Two-mode Rabi model: lowest level of a sector

A doublet (σz = ±1, σ₊ = σ₋† = |↑⟩⟨↓|) couples to untruncated oscillators a and b. In units of a's quantum,
H = a†a + b†b + σz + 0.3(ab + a†b†)(σ₊ + σ₋).
Enclose the lowest energy E among the states that H connects to |0,1,↓⟩ (no quanta in a, one in b).

Bounds are rounded outwards (lower ones down, upper ones up). Gaps, misses and percentage errors come from the printed numbers.

abσ₊ annihilates |0,1,↓⟩, and a†b†σ₊ and a†b†σ₋ alternately generate |0,1,↓⟩, |1,2,↑⟩, |2,3,↓⟩, |3,4,↑⟩, |4,5,↓⟩, …. In this chain d(n) = ⟨n|H|n⟩ and β(n) = ⟨n−1|H|n⟩², counting sites from 0.
|2j,2j+1,↓⟩: d(2j) = 2j + (2j+1) − 1 = 4j, β(2j) = 0.09(2j+1)(2j).
|2j+1,2j+2,↑⟩: d(2j+1) = (2j+1) + (2j+2) + 1 = 4j + 4, β(2j+1) = 0.09(2j+2)(2j+1).
Thus d = 0, 4, 4, 8, 8, 12, 12, 16, … and β = 0, 0.18, 0.54, 1.08, 1.8, 2.7, 3.78, 5.04, ….

For any weight q > 0, a link can lower the energy by at most qψ(n)² + (β/q)ψ(n−1)², by a completed square. So H ≥ diag R, with R(n) = d(n) − q(n) − β(n+1)/q(n+1) and q(0) = 0. The weights q(2j) = 2j+1 and q(2j+1) = 1.6(2j+2) give, for n ≥ 1,
R(2j) = 4j − (2j+1) − 0.05625(2j+1) = 1.8875j − 1.05625,
R(2j+1) = 4j + 4 − 1.6(2j+2) − 0.09(2j+2) = 0.62j + 0.62.
So R = −0.05625, 0.62, 0.83125, 1.24, 2.71875, … and E ≥ R(0) = −0.05625.

Now keep sites 0 to 3 exact. For the tail, q(2j) = 1.25(2j+1) and q(2j+1) = 1.25(2j+2) give, for n ≥ 1,
R(2j) = 4j − 1.25(2j+1) − 0.072(2j+1) = 1.356j − 1.322,
R(2j+1) = 4j + 4 − 1.25(2j+2) − 0.072(2j+2) = 1.356j + 1.356.
Beyond site 3, R(n) ≥ R(4) = 1.39 ≥ x = −0.0462, so there the pivots of H − x, eliminated inwards by p(n) = d(n) − x − β(n+1)/p(n+1), are at least q(n). From q(4) = 6.25, rounding down:
p(3): 8.0462 − 1.8/6.25 → 7.7582
p(2): 4.0462 − 1.08/7.7582 → 3.9069
p(1): 4.0462 − 0.54/3.9069 → 3.9079
p(0): 0.0462 − 0.18/3.9079 → 0.0001
All are positive, so E ≥ −0.0462. The state ψ = (100, −11, 2) has Σψ² = 10125 and Σdψ² = 484 + 16 = 500, and the links subtract 2(1100√0.18 + 22√0.54) ≥ 965.7, so ⟨H⟩ ≤ (500 − 965.7)/10125 ≤ −0.0459.

The coupling lowers the level by S = d(0) − E ≈ 0.0461. Each row is a separate certificate, whose pivots keep more digits than the worked ones.
last site kept | lower (pivots) | upper (chain cut there) | gap/S | time
1 | −0.0462 | −0.0445 | 0.037 | 3 ms
2 | −0.046094 | −0.046005 | 0.0019 | 4 ms
3 | −0.0460613 | −0.0460591 | 4.8e-5 | 4 ms
4 | −0.046060827 | −0.046060750 | 1.7e-6 | 4 ms

The bound −0.05625 misses by 22% of S, of which 81% is ⟨R⟩ − R(0) and 19% the dropped squares. Uncertified, ⟨a†a⟩ ≈ 0.0125, ⟨b†b⟩ ≈ 1.01 and ⟨σz⟩ ≈ −0.977.

Second-order perturbation theory about site 0 gives 0 − 0.18/4 ≈ −0.045000, which is too high by 2.3% of S. Fourth order adds (0.18/4²)(0.18/4 − 0.54/4) ≈ −0.001013, and the sum, −0.046013, is too high by 0.10% of S. Without the odd links (rotating-wave approximation) the lowest level is the unpaired |0,1,↓⟩, at 0, which is too high by 100% of S.

With the couplings scaled by λ, new round weights, and the miss and S taken from each row's upper bound:
λ | bound from the least R | E | its miss/S
0.25 | −0.003750 | [−0.002817, −0.002816] | 33%
0.5 | −0.01500 | [−0.01132, −0.01131] | 33%
1.5 | −0.1350 | [−0.1070, −0.1069] | 26%
2 | −0.2250 | [−0.2001, −0.1999] | 13%
3 | −0.950 | [−0.565, −0.564] | 68%